Lattice gas on the bcc lattice, with a hard core, V₅ and V₇

The infinite bcc lattice consists of the integer points (x, y, z) with all three coordinates even or all odd, with metric R² = x² + y² + z². Each site has an occupation n = 0 or 1, and H = Σ V nᵢnⱼ, counting each pair once, with couplings labelled by symmetry class. No two particles may form a pair of class 1, 2, 3 or 4.

class | R² | example | pairs per site
1 | 3 | (0,0,0) to (1,1,1) | 4
2 | 4 | (0,0,0) to (2,0,0) | 3
3 | 8 | (0,0,0) to (2,2,0) | 6
4 | 11 | (0,0,0) to (3,1,1) | 12
5 | 12 | (0,0,0) to (2,2,2) | 4
7 | 19 | (0,0,0) to (3,3,1) | 12

Bound the least energy per site E₀ at each density θ from 0 to close packing, for (V₅, V₇) = (5, 1).

With spatial averages θ = ⟨n⟩ and P = ⟨nᵢnⱼ⟩, the energy per site is E = 4V₅P₅ + 12V₇P₇. An inequality that holds in every state of a small cluster can be averaged over all the cluster's symmetry images. That makes it a linear constraint on these moments in any configuration, periodic or not. Below, a, b, c, … are the values on a cluster's sites, in order, and brackets give the classes of their pairs. Coexisting domains of two structures attain the chord between their points (θ, E). Kanamori's method proves a chord to be E₀ by writing E minus the chord as a sum of nonnegative terms.

For (5, 1), E = 20P₅ + 12P₇. A search of periodic cells suggests these structures, with moments (θ, P₅, P₇):
I: the empty lattice; (0, 0, 0); E = 0
II: particles only at (0,0,0), with periods (4,0,0), (0,4,0), (0,0,4) (16-site cell, space group Pm-3m); (1/16, 0, 0); E = 0
III: particles only at (0,0,0), with periods (2,2,2), (2,−2,2), (−2,2,2) (8-site cell, space group Im-3m); (1/8, 1/8, 0); E = 5/2

Chord I–II is exact, as E = 20P₅ + 12P₇ ≥ 0.
On the 21-site cluster a (0,0,−2), b (1,−1,−1), c (−1,1,−1), d (1,1,−1), e (0,−2,0), f (−2,0,0), g (0,0,0), k (2,0,0), l (0,2,0), m (2,2,0), o (−1,−1,1), p (1,−1,1), r (−1,1,1), s (1,1,1), t (3,1,1), u (1,3,1), v (0,0,2), w (2,0,2), β (0,2,2), γ (2,2,2), ζ (1,1,3), add these lines, whose means follow the arrows:
  −(b + c + d + g + k + l + m + o + p + r + s + v + w + β + γ) → −15θ
  br + cp + do + gγ + kβ + lw + mv → 7P₅
  bβ + bγ + cw + cγ + mo + oγ − (at + au + et + eζ + fu + fζ) → 0, in class 7
Over 77 allowed states the least sum is −1, so L₁ = 1 − 15θ + 7P₅ ≥ 0.
On the 24-site cluster a (−1,−1,−1), b (1,−1,−1), c (3,−1,−1), d (−1,1,−1), e (1,1,−1), f (3,1,−1), g (0,−2,0), k (2,−2,0), l (0,0,0), m (2,0,0), o (0,2,0), p (2,2,0), r (−1,−1,1), s (1,−1,1), t (3,−1,1), u (−1,1,1), v (1,1,1), w (3,1,1), β (0,−2,2), γ (2,−2,2), ζ (0,0,2), η (2,0,2), κ (0,2,2), ξ (2,2,2), add:
  −(a + c + d + f + g + k + o + p + r + t + u + w + β + γ + κ + ξ) − 2(b + e + l + m + s + v + ζ + η) → −32θ
  av + bu + bw + cv + ds + er + et + fs + gη + kζ + lγ + lξ + mβ + mκ + oη + pζ → 16P₅
  aγ + aη + aκ + bκ + bξ + cβ + cζ + cξ + dβ + dη + dξ + eβ + eγ + fγ + fζ + fκ → 16P₇
Over 139 allowed states the least sum is −2, so L₂ = 1 − 16θ + 8P₅ + 8P₇ ≥ 0.
On a (0,0,−2), b (2,0,−2), c (0,2,−2), d (2,2,−2), e (−1,−1,−1), f (1,−1,−1), g (−1,1,−1), k (1,1,−1), l (3,1,−1), m (1,3,−1), o (0,−2,0), p (−2,0,0), r (0,0,0), s (2,0,0), t (0,2,0), u (2,2,0), v (−1,−1,1), w (1,−1,1), β (−1,1,1), γ (1,1,1), ζ (3,1,1), η (1,3,1), κ (0,0,2), ξ (2,0,2), π (0,2,2), ρ (2,2,2), add:
  −2(a + b + c + o + p + κ + ξ + π) − 4(e + f + g + k + r + s + t + u + v + w + β + γ) → −64θ
  4(eγ + fβ + gw + kv) + 2(au + bt + cs + dr + rρ + sπ + tξ + uκ) + bo + cp + oξ + pπ → 36P₅
  4(de + eu + uv + vρ) + 2(bv + bβ + cv + cw + eξ + eπ + fπ + gξ) − (lo + mp + oζ + pη) − 2(aζ + aη + lκ + mκ) → 20P₇
  2(ot + ps) − 4dρ → 0, in a further class 6, with R² = 16
  2(ou + pu) + bp + co + oπ + pξ − 2(bρ + cρ + dξ + dπ) → 0, in a further class 8, with R² = 20
  do + dp + oρ + pρ − 2(aρ + dκ) → 0, in a further class 9, with R² = 24
Over 191 allowed states the least sum is −4, so L₃ = 1 − 16θ + 9P₅ + 5P₇ ≥ 0.
Chord II–III is not proved: E − (40θ − 23/9) = (8/9)L₁ + (11/9)L₂ + (4/9)L₃ ≥ 0 falls 1/18 short, at moments (11/144, 1/48, 1/144) for which no structure was found.
On (1,1,−1), (0,0,0), (3,3,1) [ab excluded; ac in class 5; bc in 7], the integer N = a+b−c has ⟨N⟩ = θ and ⟨N²⟩ = 3θ − 2P₅ − 2P₇, so N(N−1) ≥ 0 gives L₄ = θ − P₅ − P₇ ≥ 0.
Also 1/8 − θ = (1/8)L₁ + (7/8)L₄ + (7/8)P₇, so III is close-packed.

A linear program at fixed θ also bounds E₀, starting from the range that the one-site moment leaves each term alone (Fréchet's inequalities). The table gives its bound at the θ of II and III as larger clusters are admitted, and the worst gap there, relative to |E| = 5/2 of III.

θ | 1/16 | 1/8 | gap
each term alone (Fréchet) | 0 | 0 | 100%
plus L on ≤ 3 sites | 0 | 0 | 100%
plus L on ≤ 21 sites | 0 | 5/2 | 0
plus L on ≤ 24 sites | 0 | 5/2 | 0
plus L on ≤ 26 sites | 0 | 5/2 | 0

The searches whose results were kept took 0.3 s, with candidate clusters and inequalities already listed.